Cutting a C₁₂H₁₀ non-Kekulé diradical with two pentagons into fragments: lower bounds in the Hubbard model

The molecule is C₁₂H₁₀, with the SMILES [CH2]C1=CC(=C2C=CC=C2)C([CH2])=C1. Its 12 carbons, numbered in that order, have one π orbital each, and the 13 bonds are 1–2–…–9, 10–11, 2–12, 4–10, 5–9 and 10–12. The Hamiltonian is H = −t Σ hᵢⱼ + U Σ nᵢ↑nᵢ↓, where hᵢⱼ = Σσ (c†ᵢσ cⱼσ + h.c.) hops along a bond. Here t = 1 and U = 2, so energies are in units of t.

We bound E₀, the lowest energy of this finite lattice model with 12 π electrons, using interacting pieces of at most six atoms.

Bounds are rounded outwards (lower ones down, upper ones up), unless marked “about”. Gaps and percentages come from the printed numbers.

From above, the best determinant found, with Sᶻ = 1, gives −9.254 and a Lanczos vector of spin 1 over 853,776 determinants gives E₀ ≤ −9.954, with a hopping energy of −14.0. For a lower bound, put xᵢ = nᵢ − 1 and qᵢ = xᵢ²/2. Since Σxᵢ = 0, the on-site terms equal 2Σqᵢ, and any multiple μΣxᵢ can be subtracted. If H is cut into pieces, E₀ is at least the sum of their lowest eigenvalues, each taken over all electron numbers N and spins S (Anderson's bound).

Start with the bonds. Each term is shared equally among those of the 13 pieces that contain it. Here μ = 0. Like pieces share a row.

piece | how many | N, S | energy ≥
−h₁₂ + 2q₁ + (2/3)q₂ | 2 | 2, 0 | −1.44152
−h₂₃ + (2/3)q₂ + q₃ | 6 | 2, 0 | −1.62628
−h₄₅ + (2/3)(q₄ + q₅) | 2 | 2, 0 | −1.69426
−h₆₇ + q₆ + q₇ | 3 | 2, 0 | −1.56156

So E₀ ≥ −2×1.44152 − 6×1.62628 − 2×1.69426 − 3×1.56156 = −20.71392. The pieces' ground states disagree: ⟨q₁₀⟩ is 0.171 in {10, 11} but 0.209 in {4, 10} (the symmetry-averaged trial state has 0.186). Moving a little of a term to the piece where it contributes the higher energy raises the sum.

The next table tunes the shares, then adds a free-electron piece that spans the whole graph (its minimum is −Σ|one-electron levels|), and then lets overlapping pieces trade terms Sᵢ·Sⱼ, xᵢxⱼ and longer hops that cancel in the sum. Each entry has its own tuned μ. A piece that lies inside a larger one is dropped. A linking piece is a bond that those rings miss, with its neighbours if that makes at most six.

pieces | how many | atoms in each | equal | tuned | free piece | trades | gap/hopping energy | seconds
bonds | 13 | 2 | −20.714 | −20.684 | −13.433 | −13.433 | 25% | 2.5
stars (an atom and its neighbours) | 10 | 3–4 | −12.840 | −11.690 | −11.452 | −11.304 | 9.6% | 4.0
connected triples | 18 | 3 | −14.199 | −13.463 | −12.137 | −11.998 | 15% | 4.3
pentagons with linking pieces | 5 | 4–6 | −11.577 | −10.734 | −10.731 | −10.553 | 4.3% | 10
connected sets of four | 27 | 4 | −14.367 | −11.627 | −11.382 | −10.803 | 6.1% | 22
bonds with all their neighbours | 11 | 4–6 | −12.847 | −11.442 | −11.195 | −10.423 | 3.4% | 22

For the bonds with all their neighbours, the three steps remove 49%, 9% and 27% of the equal shares' gap. Without the free piece, the tuned bonds do worse than simply dropping U, which gives about −15.22.

Here is a whole certificate on the pentagons with linking pieces, with the shares from the column “tuned” rounded. Here μ = −0.31. A piece's slack is its mean in the trial state less its bound.

piece | copies | N, S | energy ≥ | slack
−h₁₂ − 0.66h₂₃ − 0.65h₂,₁₂ + 2q₁ + 1.89q₂ − 0.03q₃ + 0.05q₁₂ + 0.31x₁ + 0.18x₂ + 0.01x₃ | 1 | 3, 1/2 | −2.018 | 0.117
−0.34h₂₃ − 0.35h₂,₁₂ − 0.3(h₃₄ + h₁₀,₁₂) − 0.18h₄,₁₀ + 0.11q₂ + 1.29q₃ + 0.1(q₄ + q₁₀) + 1.6q₁₂ + 0.13(x₂ + x₄) + 0.24x₃ + 0.12x₁₀ + 0.2x₁₂ | 1 | 5, 1/2 | −1.146 | 0.206
−0.7h₃₄ − h₄₅ − 0.37h₄,₁₀ − 0.22(h₅₆ + h₅₉) + 0.74q₃ + 1.96q₄ + 1.48q₅ − 0.06q₁₀ + 0.06x₃ + 0.2x₄ + 0.03x₅ − 0.01x₁₀ | 1 | tie, 6 to 8 electrons | −2.103 | 0.306
−0.45h₄,₁₀ − h₁₀,₁₁ − 0.7h₁₀,₁₂ − 0.06q₄ + 1.96q₁₀ + 2q₁₁ + 0.35q₁₂ − 0.02x₄ + 0.2x₁₀ + 0.31x₁₁ + 0.11x₁₂ | 1 | 3, 1/2 | −1.827 | 0.093
−0.78(h₅₆ + h₅₉) − (h₆₇ + h₇₈ + h₈₉) + 0.52q₅ + 2(q₆ + q₇ + q₈ + q₉) + 0.28x₅ + 0.31(x₆ + x₇ + x₈ + x₉) | 1 | 6, 0 | −3.652 | 0.069

So E₀ ≥ −2.018 − 1.146 − 2.103 − 1.827 − 3.652 = −10.746. The slacks add up to 0.791, which is this certificate's gap up to rounding, and 39% of that lies in the piece on {3, 4, 5, 6, 9, 10}. The best entry in the table of all the cuts gives −10.423 ≤ E₀ ≤ −9.954.